A ladder of bounds on the lowest ¹A₁ and ³B₂ levels of He₂H³⁺ (isosceles triangle with apex angle 45°, R = 1.25 bohr)

Two electrons move in the continuum around fixed nuclei: He(1) and He(2) are each a distance R from H, at an angle of 45°, where R = 1.25. In atomic units Ĥ = h₁ + h₂ + 1/r₁₂, with h = −∇²/2 − 2/r_He(1) − 1/r_H − 2/r_He(2). Energies omit the nuclear repulsion, 4/0.9567 + 2·2/1.25 ≈ 7.381. The point group is C2v, with He(1) at (0, 0.48, −0.23), H at (0, 0, 0.92) and He(2) at (0, −0.48, −0.23). In each of the sectors ¹A₁ (totally symmetric) and ³B₂ (transforming like y), the levels are E₀ ≤ E₁ ≤ …, with each multiplet counted once. Enclose E₀.

Bounds are rounded outwards (lower ones and ρ down, upper ones up). Percentage gaps come from the printed numbers.

The simplest bound unites the centres. With the hydrogen-like g_A = −∇²/2 − 5/r_A, h = (2/5)g_He(1) + (1/5)g_H + (2/5)g_He(2), so dropping the repulsion and filling each g's shells gives at least −25 for singlets (1s²) and −15.625 for triplets (1s 2s). The states of h below −0.58 are counted by the eigenvalues above 1 of its Birman–Schwinger kernel. Expanding that in 1950 Sturmians, with a bound on the rest, shows that eigenvalue number 31 is at most 0.951, so there are only 30: 13×a₁ + 7×b₂ + 7×b₁ + 3×a₂. Gaussian orbitals |i⟩ approximate those, and 3×a₁ + 2×b₂ + 2×b₁ + a₂ more allow for correlation. Bounds on their residuals prove h ≥ Σ eᵢ|i⟩⟨i| − 0.58(1 − P), where P projects on all 38. These are the main ones used below, with their radius about the centre of charge, their mean inverse distance from each kind of centre (which shows where they sit) and their e:

orbital | √⟨r²⟩ | ⟨1/r_He(1)⟩ | ⟨1/r_H⟩ | e
1a₁ | 0.768 | 1.73 | 0.90 | −5.361
1b₂ | 1.06 | 1.51 | 0.75 | −3.375
2a₁ | 1.30 | 0.87 | 1.39 | −2.841
3a₁ | 2.0 | 0.70 | 0.52 | −1.971
2b₂ | 2.3 | 0.61 | 0.59 | −1.496
4a₁ | 2.1 | 0.61 | 0.63 | −1.483
3b₂ | 2.6 | 0.54 | 0.43 | −1.357
4b₂ | 4.5 | 0.33 | 0.33 | −0.824

¹A₁ has 16·17/2 (a₁⊗a₁) + 9·10/2 (b₂⊗b₂) + 9·10/2 (b₁⊗b₁) + 4·5/2 (a₂⊗a₂) = 236 configurations. ³B₂ has 16·9 (a₁⊗b₂) + 9·4 (b₁⊗a₂) = 180 configurations. Without repulsion a configuration has its bare energy, the sum of its e. A state with an electron outside P is only known to lie above −5.361 − 0.58 = −5.941, a ceiling on every bound from these orbitals. Bazley's projection restores part of the repulsion: by Cauchy–Schwarz, 1/r₁₂ is at least the operator that is (Q r₁₂ Q)⁻¹ on a set Q of configurations and 0 elsewhere, so that replacement lowers every level.

Alone in Q, a configuration is lifted by 1/⟨r₁₂⟩, which is less than its true ⟨1/r₁₂⟩, while the others stay at their bare energies. The lowest few are:

sector | configuration | bare | ⟨r₁₂⟩ | bare + 1/⟨r₁₂⟩ | ⟨1/r₁₂⟩
¹A₁ | (1a₁)² | −5.361 − 5.361 = −10.722 | 0.9686 | −9.69 | 1.35
¹A₁ | 1a₁ 2a₁ | −5.361 − 2.841 = −8.202 | 1.335 | −7.45 | 0.978
¹A₁ | 1a₁ 3a₁ | −5.361 − 1.971 = −7.332 | 1.948 | −6.82 | 0.710
¹A₁ | 1a₁ 4a₁ | −5.361 − 1.483 = −6.844 | 2.064 | −6.36 | 0.612
¹A₁ | (1b₂)² | −3.375 − 3.375 = −6.750 | 1.333 | −6.00 | 1.06
³B₂ | 1a₁ 1b₂ | −5.361 − 3.375 = −8.736 | 1.383 | −8.01 | 0.834
³B₂ | 1a₁ 2b₂ | −5.361 − 1.496 = −6.857 | 2.311 | −6.42 | 0.521
³B₂ | 1a₁ 3b₂ | −5.361 − 1.357 = −6.718 | 2.455 | −6.31 | 0.488
³B₂ | 1b₂ 2a₁ | −3.375 − 2.841 = −6.216 | 1.624 | −5.60 | 0.715
³B₂ | 1a₁ 4b₂ | −5.361 − 0.824 = −6.185 | 4.303 | −5.95 | 0.298

With Q made of all configurations of the lowest orbitals (20 s in all), each sector's first two levels are bounded as follows:

orbitals | size of Q in ¹A₁ | E₀ ≥ | E₁ ≥ | size of Q in ³B₂ | E₀ ≥ | E₁ ≥
1 | 1 | −9.690 | −8.202 | 0 | −8.736 | −6.857
2 | 2 | −9.662 | −8.202 | 1 | −8.013 | −6.857
3 | 4 | −9.651 | −7.441 | 2 | −8.012 | −6.857
4 | 5 | −9.646 | −7.441 | 2 | −8.012 | −6.857
6 | 10 | −9.619 | −7.436 | 6 | −7.995 | −6.718
9 | 18 | −9.617 | −7.430 | 13 | −7.988 | −6.420
13 | 34 | −9.612 | −7.408 | 21 | −7.987 | −6.419
30 | 153 | −9.600 | −7.398 | 112 | −7.979 | −6.408
34 | 187 | −9.591 | −7.380 | 144 | −7.969 | −6.399
38 | 236 | −9.535 | −7.373 | 180 | −7.942 | −6.390

For a normalized ψ of K symmetrized correlated Gaussians, λ = ⟨Ĥ⟩ is an upper bound and r = (Ĥ − λ)ψ is the residual. If λ < ρ ≤ E₁, then (Ĥ − E₀)(Ĥ − ρ) ≥ 0, which gives Temple's E₀ ≥ λ − ‖r‖²/(ρ − λ). Even with half its kinetic energy, h is certified to stay above −7.5. So with T the electrons' kinetic energy and any s > 0, Ĥ + c ≥ (T + s)/2 for c = 15 + s/2. Dividing the product by Ĥ + c discounts the residual's short wavelengths, and gives the weighted bound E₀ ≥ λ − μ(ρ + c)/(ρ − λ) for a certified μ ≥ 2⟨r|(T + s)⁻¹|r⟩. Both norms are rounded up far enough to cover the rounding of λ.

¹A₁ has ρ = −7.373, s = 2 and c = 16:

K | λ | ‖r‖² | μ | Temple's bound | weighted bound | seconds
4 | −9.417 | 6.87 | 0.104 | −12.78 | −9.856 | 0.1
8 | −9.450 | 4.57 | 0.0296 | −11.66 | −9.573 | 0.3
16 | −9.4600 | 2.09 | 0.00791 | −10.47 | −9.4927 | 0.5
32 | −9.46266 | 1.06 | 0.000994 | −9.970 | −9.46677 | 1.3
64 | −9.462985 | 0.449 | 9.86×10⁻⁵ | −9.678 | −9.463392 | 3.9
128 | −9.4630173 | 0.150 | 9.79×10⁻⁶ | −9.5348 | −9.4630578 | 13
256 | −9.46302015 | 0.0860 | 1.48×10⁻⁶ | −9.5042 | −9.46302626 | 50

In the last row ρ − λ = 2.09002015, so the weighted bound subtracts 1.48×10⁻⁶·8.627/2.09002015 ≤ 0.00000611.

³B₂ has ρ = −6.39, s = 5 and c = 17.5:

K | λ | ‖r‖² | μ | Temple's bound | weighted bound | seconds
4 | −7.871 | 7.26 | 0.0856 | −12.78 | −8.514 | 0.1
8 | −7.910 | 3.98 | 0.0274 | −10.53 | −8.111 | 0.3
16 | −7.9210 | 2.29 | 0.00691 | −9.42 | −7.9712 | 0.6
32 | −7.92375 | 1.25 | 0.000949 | −8.739 | −7.93063 | 1.4
64 | −7.924124 | 0.538 | 0.000117 | −8.275 | −7.924972 | 4.0
128 | −7.924165 | 0.214 | 1.65×10⁻⁵ | −8.064 | −7.924285 | 13
256 | −7.9241706 | 0.0874 | 2.52×10⁻⁶ | −7.9812 | −7.9241889 | 50

In the last row ρ − λ = 1.5341706, so the weighted bound subtracts 2.52×10⁻⁶·11.11/1.5341706 ≤ 0.0000183.

Here are the lower bounds together. In brackets is each one's gap to the best upper bound, relative to the ionization energy (the ion's ground energy, from a separate trial function, less this level's upper bound: −5.359 + 9.463 = 4.104 for ¹A₁, −5.359 + 7.924 = 2.565 for ³B₂).

method | ¹A₁ | ³B₂
united centres | −25 (379%) | −15.625 (300%)
bare | −10.722 (31%) | −8.736 (32%)
Bazley, one configuration | −9.690 (5.5%) | −8.013 (3.5%)
Bazley, 38 orbitals | −9.535 (1.8%) | −7.942 (0.70%)
Temple | −9.5042 (1.0%) | −7.9812 (2.2%)
weighted | −9.46302626 (0.00015%) | −7.9241889 (0.00071%)
E₀ ∈ | [−9.46302626, −9.46302015] | [−7.9241889, −7.9241706]

³B₂ − ¹A₁ is in [1.53883125, 1.53885566], and the first row whose bound on ³B₂ proves that order is "bare". Adding at least 7.381 for the centres puts ¹A₁ above −2.083, at least 1.917 above separated ground-state He⁺ + He⁺ + H⁺ (−2 − 2 = −4). Adding at least 7.381 for the centres puts ³B₂ above −0.544, at least 3.456 above separated ground-state He⁺ + He⁺ + H⁺. The lowest triplet is ³B₂, as the same methods give ³A₁ ≥ −7.509, ³B₁ ≥ −7.058 and ³A₂ ≥ −6.245. The last trial functions have these means, which are not bounds (Σ runs over the electrons, and equivalent centres are averaged):

state | kinetic energy | r₁₂ | 1/r₁₂ | Σ1/r_He(1) | Σ1/r_H
¹A₁ | 4.374 | 1.09 | 1.164 | 3.296 | 1.815
³B₂ | 5.395 | 1.47 | 0.782 | 3.118 | 1.628